Charge transfer with three strictly correlated electrons on 7 sites of a honeycomb lattice

A finite lattice model has three electrons, at most one per site. Along two unit vectors at 60°, the sites are A (2,0), B (0,1), C (1,1), D (1,2), E (2,2), F (0,3), G (0,4):

     A
  B C
     D E
    F
     G

The Coulomb pair energy 60/r is rounded to w = 60, 35, 30, 23, 20, 17 at squared distances r² = 1, 3, 4, 7, 9, 12. For 0 ≤ x ≤ 0.9 the mean occupations are ρ = A 0.1 + x, B 0.2, C 0.3, D 0.4, E 0.4, F 0.6, G 1 − x. A plan is a mixture of configurations (lists of occupied sites) with these means, and V(x) is the least mean repulsion of any plan.

The pair energies are
   B  C  D  E  F  G
A 35 60 35 30 23 17
B    60 35 23 30 20
C       60 35 35 23
D          60 60 35
E             35 30
F                60

Lower bounds. For a potential u on the sites, let c be the least of repulsion minus summed u over the 35 configurations. Averaging over a plan gives V(x) ≥ c + Σ u_i ρ_i(x), a line of slope u_A − u_G. Each u below is optimal at the stated x, and a configuration that attains c is in brackets.
1. At x = 0, u = (0, 3, 31, 68, 38, 68, 51) has c = 87 − 119 = −32 (ADG) and Σuρ = 144.1 − 51x, so V ≥ 112.1 − 51x.
2. At x = 0.9, u = (51, 18, 68, 68, 38, 31, 0) has c = 105 − 137 = −32 (ABD) and Σuρ = 90.1 + 51x, so V ≥ 58.1 + 51x.
3. Lines 1 and 2 cross at x ≈ 0.53, where u = (0, 0, 17, 16, 0, 29, 12) has c = 88 − 29 = 59 (ABF) and Σuρ = 40.9 − 12x, so V ≥ 99.9 − 12x.
4. Lines 1 and 3 cross at x ≈ 0.31, where u = (0, 1, 18, 42, 25, 55, 38) has c = 87 − 80 = 7 (ADG) and Σuρ = 103.4 − 38x, so V ≥ 110.4 − 38x.
5. Lines 2 and 3 cross at x ≈ 0.66, where u = (31, 18, 48, 35, 18, 18, 0) has c = 105 − 84 = 21 (ABD) and Σuρ = 53.1 + 31x, so V ≥ 74.1 + 31x.
6. Lines 1 and 4 cross at x ≈ 0.13, where u = (0, 3, 20, 46, 27, 57, 40) has c = 87 − 86 = 1 (ADG) and Σuρ = 110 − 40x, so V ≥ 111 − 40x.
7. Lines 3 and 4 cross at x ≈ 0.40, where u = (0, 1, 18, 17, 0, 30, 13) has c = 88 − 31 = 57 (ABF) and Σuρ = 43.4 − 13x, so V ≥ 100.4 − 13x.

Upper bounds. At both ends, and wherever the highest line changes, a plan attains it:
x = 0: 0.3 EFG + 0.2 BDG + 0.2 CFG + 0.1 ADG + 0.1 CEG + 0.1 DFG costs 0.3·125 + 0.2·90 + 0.2·118 + 0.1·87 + 0.1·88 + 0.1·155 = 112.1.
Lines 1 and 6, x = 1.1/11 = 0.1: 0.3 EFG + 0.2 ADG + 0.2 BDG + 0.2 CFG + 0.1 CEF costs 0.3·125 + 0.2·87 + 0.2·90 + 0.2·118 + 0.1·105 = 107.
Lines 6 and 4, x = 0.6/2 = 0.3: 0.4 ADG + 0.2 BEF + 0.2 CFG + 0.1 CEF + 0.1 EFG costs 0.4·87 + 0.2·88 + 0.2·118 + 0.1·105 + 0.1·125 = 99.
Lines 4 and 7, x = 10/25 = 0.4: 0.4 ADG + 0.2 BEF + 0.2 CEF + 0.1 AFG + 0.1 CFG costs 0.4·87 + 0.2·88 + 0.2·105 + 0.1·100 + 0.1·118 = 95.2.
Lines 7 and 3, x = 0.5: 0.4 ADG + 0.3 CEF + 0.1 ABF + 0.1 AFG + 0.1 BEF costs 0.4·87 + 0.3·105 + 0.1·88 + 0.1·100 + 0.1·88 = 93.9.
Lines 3 and 5, x = 25.8/43 = 0.6: 0.4 ADG + 0.3 CEF + 0.2 ABF + 0.1 AEF costs 0.4·87 + 0.3·105 + 0.2·88 + 0.1·88 = 92.7.
Lines 5 and 2, x = 16/20 = 0.8: 0.3 AEF + 0.2 ABD + 0.2 ACF + 0.2 ADG + 0.1 CEF costs 0.3·88 + 0.2·105 + 0.2·118 + 0.2·87 + 0.1·105 = 98.9.
x = 0.9: 0.3 ACF + 0.3 AEF + 0.2 ABD + 0.1 ADE + 0.1 ADG costs 0.3·118 + 0.3·88 + 0.2·105 + 0.1·125 + 0.1·87 = 104.
Mixing neighbouring plans attains it in between, so V is exact throughout. Its greatest sag below its end-to-end chord is 14, and relative to that the largest gap was 60% with 2 lines, 20% with 3 or 4, 2.4% with 5 and 0.69% with 6.

At a kink two potentials are optimal, so their difference stops a combination of counts n from fluctuating:
x | slope | in every optimal plan
0.1 | −51 → −40 | n(AB) − n(D) = 0
0.3 | −40 → −38 | n(A) − n(D) = 0
0.4 | −38 → −13 | n(ABC) = 1
0.5 | −13 → −12 | n(AE) = 1
0.6 | −12 → 31 | 13n(AC) + n(D) − 29n(F) − 30n(G) = −16, and also n(AC) = 1
0.8 | 31 → 51 | 13n(D) − 7n(F) − 20n(BG) = −7, and also n(BFG) = 1
For any bias b between −12 and 31, V(x) − bx is least at x = 0.6.